Quantum free energy of a tilted double well at T = 1

With ħ and Boltzmann's constant 1, H = p²/2 + V on the whole line, and V = (1/4)x⁴ − x² + (1/2)x. Bound F = −T ln Z, where Z = tr e^(−H/T).

Bounds are rounded outwards (lower ones down, upper ones up), and the gaps between them come from the printed numbers, unless stated otherwise.

Take a Gaussian state centred at −1 with variances 1/2 in x and 5/4 in p. By Wick, ⟨x⁴⟩ = 19/4 and ⟨x²⟩ = 3/2, so ⟨H⟩ = 5/8 + 19/16 − 3/2 − 1/2 = −3/16. The variances' product is (n + ½)² = 5/8, and that Bose occupation n gives the entropy S = (n + 1)ln(n + 1) − n ln n ≈ 0.6883. Any state has ⟨H⟩ − TS ≥ F (Gibbs–Bogoliubov), so F ≤ −0.8758.

Oscillator states |n⟩ of frequency 1 about −1/3 have ⟨H⟩ = (3/8)n² + (1/24)n − 329/1296, whose lowest values are −0.254, 0.163, 1.329, 3.246, 5.913. By Peierls's inequality their Boltzmann factors sum to at most Z, so all those with n ≤ 39 together give F ≤ −0.8940.

From below, V = (3/10)x² + (1/2)x − 169/100 + P with P = (1/4)(x² − 13/5)² ≥ 0. Dropping P lowers every level, and leaves a harmonic well with floor −1139/600 at −5/6 and ω² = 3/5. The floor plus T ln(2 sinh(ω/2T)), about −1.89833 − 0.23054, gives F ≥ −2.1289.

Golden–Thompson, tr e^(A+B) ≤ tr e^A e^B, puts F above its classical value: Z ≤ √(T/2π) ∫e^(−V/T). The first factor is 0.39894, and interval arithmetic puts the integral at most 9.255, so F ≥ −1.3063. Keeping ω²(x + 1/2)²/2 with the kinetic energy, for ω = 1, Mehler's kernel gives Z ≤ √(ω/(2π sinh(ω/T))) ∫exp((κ(x + 1/2)² − V)/T) with κ = ω²/2 − Tω tanh(ω/2T) ≈ 0.03788. The first factor is 0.3680, and with κ unrounded the integral is at most 9.746, so F ≥ −1.2772.

Jensen's inequality for paths about their centroid (Feynman–Hibbs) smears V with variance 1/(12T) = 1/12 into (1/4)x⁴ − (7/8)x² + (1/2)x − 5/64. The same formula then bounds Z from below, with an integral of at least 8.053, so F ≤ −1.1671. Binding paths to their centroid with frequency ω = 2 (Feynman–Kleinert) cuts the variance to v = (T/ω²)(u coth u − 1) ≈ 0.0782588, where u = ω/2T, and adds T ln(sinh u/u) − ω²v/2 ≈ 0.004922. The potential is then about 0.25x⁴ − 0.8826x² + 0.5x − 0.06874. Unrounded, it gives an integral of at least 8.078, so F ≤ −1.1702.

Another split, picked for its gap in a larger basis, is V = 2x² + (1/2)x − 9 + P with P = (1/4)(x² − 6)². Now keep P, and let Π project on the harmonic well's lowest states. The levels of ΠHΠ bound F from above. Replacing P by the smaller PΠ(ΠPΠ)⁻¹ΠP (Bazley–Fox) bounds it from below, and changes only finitely many harmonic levels, so the rest sum exactly. Gaps are relative to the estimated mean energy above V's minimum, Δ ≈ 1.54.
states | F ≥ | F ≤ | gap/Δ | time
2 | −4.324 | −0.229 | 266% | <0.01 s
4 | −1.673 | −0.913 | 49% | <0.01 s
6 | −1.194 | −1.145 | 3.2% | <0.01 s
8 | −1.1754 | −1.1721 | 0.21% | <0.01 s
12 | −1.174640 | −1.174562 | 0.0051% | <0.01 s
16 | −1.1746253 | −1.1746232 | 0.00014% | <0.01 s
24 | −1.1746249 | −1.1746248 | 6.5×10⁻⁶% | <0.01 s
With 8 states the first levels lie in [−0.737, −0.735], [0.311, 0.313], [1.181, 1.186], [2.46, 2.48], [3.90, 4.02]. With the first split, 12 states would leave an unrounded gap of 0.61% of Δ. That split's harmonic bound beats the first row's lower bound.

These are the bounds on F over a range of temperatures, with each simple method's parameters chosen anew.
T | harmonic: F ≥ | classical: F ≥ | Mehler: F ≥ | 24 states | Gaussian: F ≤ | Peierls: F ≤ | Hibbs: F ≤ | Kleinert: F ≤
4 | −7.865 | −5.998 | −5.979 | [−5.953, −5.952] | −5.413 | −5.632 | −5.952 | −5.952
2 | −3.716 | −2.513 | −2.491 | [−2.441, −2.440] | −2.036 | −2.173 | −2.439 | −2.439
1 | −2.129 | −1.307 | −1.278 | [−1.175, −1.174] | −0.875 | −0.894 | −1.167 | −1.170
1/2 | −1.599 | −1.067 | −1.010 | [−0.805, −0.804] | −0.708 | −0.708 | −0.765 | −0.789
1/4 | −1.458 | −1.199 | −1.079 | [−0.741, −0.740] | −0.696 | −0.696 | −0.584 | −0.709